The best shape of cluster for the mass-imbalanced Hubbard model on the hyperkagome lattice at n = 1

Spin-½ electrons move on an infinite three-dimensional lattice with sites A, B, C, D, E and F in each cell. Each cell's bonds, with the far end's cell offset in brackets, are A–B, A–C, A–D, B–C, B–E, C–F, D–B(1,0,0), D–E(1,0,0), E–C(0,1,0), E–F(0,1,0), F–A(0,0,1), F–D(0,0,1). Each site has four bonds.

  H = Σ_bonds [−t↑ T↑_ij − t↓ T↓_ij] + Σ_sites U d_i,

with T↑_ij = c†_i↑ c_j↑ + h.c., T↓_ij = c†_i↓ c_j↓ + h.c., n_i = n_i↑ + n_i↓ and d_i = n_i↑ n_i↓. Here t↑ = 1, t↓ = 0.6 and U = 16. There is n = 1 electron per site, with any magnetization, and e is the ground-state energy per site.

Which of these clusters of seven sites gives the highest lower bound on e? Sites are named by position, so B100 is site B of cell (1,0,0).
  (a) A000 B000 D000 E000 A010 C010 E100
  (b) A000 B000 C000 D000 E100 F110 A111
  (c) A000 B000 C000 D000 E000 E100 F110
  (d) A000 B000 C000 D000 E000 F010 E100
  (e) A000 B000 C000 D000 E000 F000 D001
  (f) A000 B000 D000 B100 E100 C110 F110
  (g) A000 D000 A100 B100 E100 C110 F110
  (h) A000 D000 B100 E100 C110 F110 A111
  (i) D010 E100 A110 B110 C110 E110 F110

Bounds are rounded outwards (lower ones down, upper ones up). Gaps come from the printed numbers.

Averaging a ground state over the lattice's symmetries keeps its energy and gives equivalent terms equal means. All sites are equivalent. So if a cluster operator h has the same total coefficient, for each type of term, as one cell of H − μ Σ n_i, then 6e − 6μ = ⟨h⟩, which is at least the lowest level λ of h over all sectors of particle number and Sᶻ. Each bound has its own best μ, and a cluster's means refer to a mixture of the lowest states of h with the right density. A cell has twelve bonds, so with the sites numbered as listed, equal weights are:
cluster | bonds | shape | weight of a bond | of a site
(a) | 12 13 24 37 46 56 | path | 2 | 6/7
(b) | 12 13 14 23 45 56 67 | triangle, four dangling sites | 12/7 | 6/7
(c) | 12 13 14 23 25 46 67 | triangle, four dangling sites | 12/7 | 6/7
(d) | 12 13 14 23 25 47 56 | triangle, four dangling sites | 12/7 | 6/7
(e) | 12 13 14 23 25 36 67 | triangle, four dangling sites | 12/7 | 6/7
(f) | 12 13 34 35 45 56 57 67 | two triangles, two dangling sites | 3/2 | 6/7
(g) | 12 24 25 34 45 56 57 67 | two triangles, two dangling sites | 3/2 | 6/7
(h) | 12 23 24 34 45 46 56 67 | two triangles, two dangling sites | 3/2 | 6/7
(i) | 14 16 25 27 34 35 45 46 57 | three triangles | 4/3 | 6/7

Upper bounds come from trial states. Uncorrelated sites, filled at random so as to minimize just the on-site terms, have energy 0. A Hartree–Fock state (local spins up to 0.49, hardly any net spin) gives e ≤ −0.1239. Separate rods holding 19/24 of the bonds, in matrix-product states of bond dimension 120, give e ≤ −0.1287. A gap is the distance from a lower bound to −0.1287, relative to the energy 0.1287 gained over the uncorrelated sites.

Each bound is at its best μ. N lists the particle numbers in one optimal mixture, with uncertified probabilities.
cluster | equal weights | optimized weights | gap | N | seconds
(a) | −0.5164 | −0.4395 | 241% | 6 (0.02), 7 (0.96), 8 (0.02) | 2
(b) | −0.4006 | −0.2714 | 111% | 6 (0.01), 7 (0.98), 8 (0.01) | 18
(c) | −0.4036 | −0.2525 | 96% | 6 (0.01), 7 (0.98), 8 (0.01) | 11
(d) | −0.3994 | −0.2520 | 96% | 7 | 4
(e) | −0.4070 | −0.2428 | 89% | 6 (0.007), 7 (0.986), 8 (0.007) | 4
(f) | −0.3186 | −0.2006 | 56% | 7 (0.99), others (0.01) | 10
(g) | −0.3256 | −0.1970 | 53% | 7 | 5
(h) | −0.3251 | −0.1972 | 53% | 7 | 6
(i) | −0.2600 | −0.1855 | 44% | 7 | 5

Cluster (i) is best either way. Here a cluster with more bonds always gives the better optimized bound. Reweighting helps (e) most, by 0.1642.

The weights of (a), at μ = 8, round to
  h = −3.66(T↓_12 + T↓_24)/2 − 2.57(T↓_13 + T↓_46)/2 − 0.97(T↓_37 + T↓_56)/2 − 6.13(T↑_12 + T↑_24)/2 − 4.29(T↑_13 + T↑_46)/2 − 1.58(T↑_37 + T↑_56)/2 + 43.99(d_1 + d_4)/2 + 27.06 d_2 + 25.13(d_3 + d_6)/2 − 0.18(d_5 + d_7)/2 − 21.99(n_1 + n_4)/2 − 13.53 n_2 − 12.57(n_3 + n_6)/2 + 0.09(n_5 + n_7)/2.
With 0, 1, 2, … electrons the lowest levels are about 0.00, −16.94, −28.77, −38.56, −44.69, −50.58, −50.635, −50.637, −50.635, −50.58, −44.69, −38.57, −28.78, −16.94, 0.00. The proved minimum gives e ≥ [−50.6367 + 8 × 6]/6 ≥ −0.4395.

The weights of (g), at μ = 7.99, round to
  h = −0.25(T↓_12 + T↓_34)/2 − 0.78 T↓_24 − 3.18(T↓_25 + T↓_45)/2 − 2.56(T↓_56 + T↓_57)/2 − 0.43 T↓_67 − 0.65(T↑_12 + T↑_34)/2 − 1.04 T↑_24 − 5.33(T↑_25 + T↑_45)/2 − 4.51(T↑_56 + T↑_57)/2 − 0.47 T↑_67 + 0.11(d_1 + d_3)/2 + 21.65(d_2 + d_4)/2 + 66.22 d_5 + 8.02(d_6 + d_7)/2 − 0.07(n_1 + n_3)/2 − 10.9(n_2 + n_4)/2 − 33.07 n_5 − 3.9(n_6 + n_7)/2.
The levels are about 0.00, −33.91, −40.73, −45.03, −47.73, −49.04, −49.088, −49.123, −49.101, −49.07, −47.35, −44.83, −40.26, −33.82, 0.12. The proved minimum gives e ≥ [−49.1226 + 7.99 × 6]/6 = −0.1971. A separate certificate, not shown, has less rounded coefficients, and its own minimum over all particle numbers gives −0.1970.

For (i), at μ = 7.82, h is the sum over rows of the coefficient times the average of the operators.
operators | equal share | mean at equal shares (uncertified) | optimized coefficient, rounded
T↑_ij, total −12:
  T↑_14, T↑_25, T↑_46, T↑_57 | 4/9 | 0.12 | −5.3
  T↑_16, T↑_27 | 2/9 | 0.30 | −0.53
  T↑_34, T↑_35 | 2/9 | 0.24 | −3.29
  T↑_45 | 1/9 | 0.07 | −2.88
T↓_ij, total −7.2:
  T↓_14, T↓_25, T↓_46, T↓_57 | 4/9 | 0.04 | −2.92
  T↓_16, T↓_27 | 2/9 | 0.31 | −0.46
  T↓_34, T↓_35 | 2/9 | 0.22 | −2.18
  T↓_45 | 1/9 | −0.05 | −1.64
d_i, total 96:
  d_1, d_2, d_6, d_7 | 4/7 | 0.01 | 8.81
  d_3 | 1/7 | 0.01 | 4.13
  d_4, d_5 | 2/7 | 0.02 | 83.06
n_i, total −46.92:
  n_1, n_2, n_6, n_7 | 4/7 | 1.00 | −3.57
  n_3 | 1/7 | 0.99 | −1.92
  n_4, n_5 | 2/7 | 1.01 | −41.43
The levels are about 0.00, −23.99, −42.42, −44.36, −45.72, −46.93, −47.57, −48.034, −47.03, −45.78, −44.22, −42.65, −40.33, −21.69, 2.16. The proved minimum gives e ≥ [−48.0344 + 7.82 × 6]/6 ≥ −0.1858. A separate certificate with less rounded coefficients gives −0.1855. Equal weights let ⟨T↓_16⟩ exceed ⟨T↓_45⟩ by 0.36, and the optimum brings both to about 0.11.

The gap 0.0568 of (i) splits among the terms of H by the difference of their uncertified means:
term | coefficient per site | mean in the bound | in the best trial state | part of the gap
T↑_ij | −2 | 0.12692 | 0.08492 | 0.084
T↓_ij | −1.2 | 0.10818 | 0.07145 | 0.044
d_i | 16 | 0.01239 | 0.00793 | −0.071

Two shapes can share H, each adding its own λ. Pairing (i) with (a), (b), (c), (d), (e), (f), (g) or (h) gains nothing at this precision.

Result: −0.1855 ≤ e ≤ −0.1287, a gap of 44%. The lower bound comes from the separate certificate for cluster (i). The best mean-field energy found, −0.1239, is too high by 0.0048 to 0.0616.

With U tripled, the optimized bounds become (a) −0.1515, (b) −0.0884, (c) −0.0823, (d) −0.0823, (e) −0.0803, (f) −0.0632, (g) −0.0628, (h) −0.0625 and (i) −0.0590, so the lead is unchanged.